Testing twelve moments of four fermion modes

The c are fermion operators, and n = c†c. Does any state have these means?
  (a) ⟨n₁⟩ = 0.16, ⟨n₂⟩ = 0.64, ⟨n₁n₃⟩ = 0.02, ⟨n₁n₄⟩ = 0.02, ⟨n₂n₄⟩ = 0, ⟨c†₁c₂⟩ = −0.08, ⟨c†₁c₃⟩ = −0.24, ⟨c†₁c₄⟩ = 0.08, ⟨c†₂c₄⟩ = −0.34, ⟨n₁c†₃c₄⟩ = −0.02, ⟨n₄c†₁c₂⟩ = 0, ⟨c†₁c†₄c₃c₂⟩ = 0.18
  (b) ⟨n₁⟩ = 0.9, ⟨n₂⟩ = 0.4, ⟨n₁n₃⟩ = 0.5, ⟨n₁n₄⟩ = 0.1, ⟨n₂n₄⟩ = 0.1, ⟨c†₁c₂⟩ = 0.1, ⟨c†₁c₃⟩ = −0.1, ⟨c†₁c₄⟩ = 0, ⟨c†₂c₄⟩ = 0.5, ⟨n₁c†₃c₄⟩ = −0.1, ⟨n₄c†₁c₂⟩ = −0.2, ⟨c†₁c†₄c₃c₂⟩ = −0.1
  (c) ⟨n₁⟩ = 0.45, ⟨n₂⟩ = 0.15, ⟨n₁n₃⟩ = 0.2, ⟨n₁n₄⟩ = 0.2, ⟨n₂n₄⟩ = 0.05, ⟨c†₁c₂⟩ = 0, ⟨c†₁c₃⟩ = −0.35, ⟨c†₁c₄⟩ = 0.25, ⟨c†₂c₄⟩ = −0.25, ⟨n₁c†₃c₄⟩ = 0.2, ⟨n₄c†₁c₂⟩ = −0.1, ⟨c†₁c†₄c₃c₂⟩ = −0.1
  (d) ⟨n₁⟩ = 0.1, ⟨n₂⟩ = 0.9, ⟨n₁n₃⟩ = 0.05, ⟨n₁n₄⟩ = 0, ⟨n₂n₄⟩ = 0.8, ⟨c†₁c₂⟩ = 0.05, ⟨c†₁c₃⟩ = 0.05, ⟨c†₁c₄⟩ = 0.15, ⟨c†₂c₄⟩ = −0.05, ⟨n₁c†₃c₄⟩ = 0, ⟨n₄c†₁c₂⟩ = 0, ⟨c†₁c†₄c₃c₂⟩ = 0

(a) For A = x₁ + x₂·c†₃c₁ + x₃·c†₄c₁ + x₄·c†₄c₂ with real x, every state has ⟨A†A⟩ = xᵀMx ≥ 0 (the G condition). Here Mᵢⱼ is the real part of ⟨Oᵢ†Oⱼ⟩, for the operators O in A. The given means are real, so the adjoint of each operator has the same mean:
  M₁₁ = 1; M₁₂ = ⟨c†₁c₃⟩; M₁₃ = ⟨c†₁c₄⟩; M₁₄ = ⟨c†₂c₄⟩
  M₂₂ = ⟨n₁⟩ − ⟨n₁n₃⟩; M₂₃ = −⟨n₁c†₃c₄⟩; M₂₄ = −⟨c†₁c†₄c₃c₂⟩
  M₃₃ = ⟨n₁⟩ − ⟨n₁n₄⟩; M₃₄ = ⟨c†₁c₂⟩ − ⟨n₄c†₁c₂⟩
  M₄₄ = ⟨n₂⟩ − ⟨n₂n₄⟩
With the given numbers, M = [[1, −0.24, 0.08, −0.34], [−0.24, 0.14, 0.02, −0.18], [0.08, 0.02, 0.14, −0.08], [−0.34, −0.18, −0.08, 0.64]]. No principal 2 × 2 minor is negative. Completing squares,
  50xᵀMx = (1/7)(−12x₁ + 7x₂ + x₃ − 9x₄)² + (1/336)(40x₁ + 48x₃ − 19x₄)² + (1/888)(148x₁ − 181x₄)² − (10383/592)x₄².

The squared forms are independent, so a negative coefficient makes xᵀMx negative for some x, and no state has these means. For example, A = 1 + 2c†₃c₁ + c†₄c₂ demands 1 + 4⟨n₁⟩ + ⟨n₂⟩ + 4⟨c†₁c₃⟩ + 2⟨c†₂c₄⟩ − 4⟨n₁n₃⟩ − ⟨n₂n₄⟩ − 4⟨c†₁c†₄c₃c₂⟩ ≥ 0, but 1 + 4·0.16 + 0.64 + 4·(−0.24) + 2·(−0.34) − 4·0.02 − 4·0.18 = −0.16.

(b) With the given numbers, M = [[1, −0.1, 0, 0.5], [−0.1, 0.4, 0.1, 0.1], [0, 0.1, 0.8, 0.3], [0.5, 0.1, 0.3, 0.3]]. Completing squares,
  10xᵀMx = (1/8)(x₂ + 8x₃ + 3x₄)² + (5/24)(8x₁ + x₂ + 3x₄)² + (1/33)(−8x₁ + 11x₂)² − (58/11)x₁².

No state has these means: A = 1 + c†₃c₁ + c†₄c₁ − 2c†₄c₂ demands 1 + 2⟨n₁⟩ + 4⟨n₂⟩ − 4⟨c†₁c₂⟩ + 2⟨c†₁c₃⟩ + 2⟨c†₁c₄⟩ − 4⟨c†₂c₄⟩ − ⟨n₁n₃⟩ − ⟨n₁n₄⟩ − 4⟨n₂n₄⟩ − 2⟨n₁c†₃c₄⟩ + 4⟨n₄c†₁c₂⟩ + 4⟨c†₁c†₄c₃c₂⟩ ≥ 0, but 1 + 2·0.9 + 4·0.4 − 4·0.1 + 2·(−0.1) − 4·0.5 − 0.5 − 0.1 − 4·0.1 − 2·(−0.1) + 4·(−0.2) + 4·(−0.1) = −0.2.

(c) With the given numbers, M = [[1, −0.35, 0.25, −0.25], [−0.35, 0.25, −0.2, 0.1], [0.25, −0.2, 0.25, 0.1], [−0.25, 0.1, 0.1, 0.1]]. Completing squares,
  20xᵀMx = (1/2)(−5x₁ + 2x₂ + 2x₃ + 2x₄)² + (1/3)(−2x₁ + 3x₂ − 6x₃)² + (1/222)(37x₁ + 36x₃)² − (549/37)x₃².

No state has these means: A = c†₃c₁ + c†₄c₁ − 2c†₄c₂ demands 2⟨n₁⟩ + 4⟨n₂⟩ − 4⟨c†₁c₂⟩ − ⟨n₁n₃⟩ − ⟨n₁n₄⟩ − 4⟨n₂n₄⟩ − 2⟨n₁c†₃c₄⟩ + 4⟨n₄c†₁c₂⟩ + 4⟨c†₁c†₄c₃c₂⟩ ≥ 0, but 2·0.45 + 4·0.15 − 0.2 − 0.2 − 4·0.05 − 2·0.2 + 4·(−0.1) + 4·(−0.1) = −0.3.

(d) With the given numbers, M = [[1, 0.05, 0.15, −0.05], [0.05, 0.05, 0, 0], [0.15, 0, 0.1, 0.05], [−0.05, 0, 0.05, 0.1]]. Completing squares,
  20xᵀMx = (x₁ + x₂)² + (1/2)(3x₁ + 2x₃ + x₄)² + (1/6)(−5x₁ + 3x₄)² + (31/3)x₁².

No square has a negative coefficient, which proves nothing by itself. But the means are those of −|1100⟩ + |1010⟩ + |0110⟩ + 4|0101⟩ + |0011⟩ (created in the order of the modes), of squared norm 20.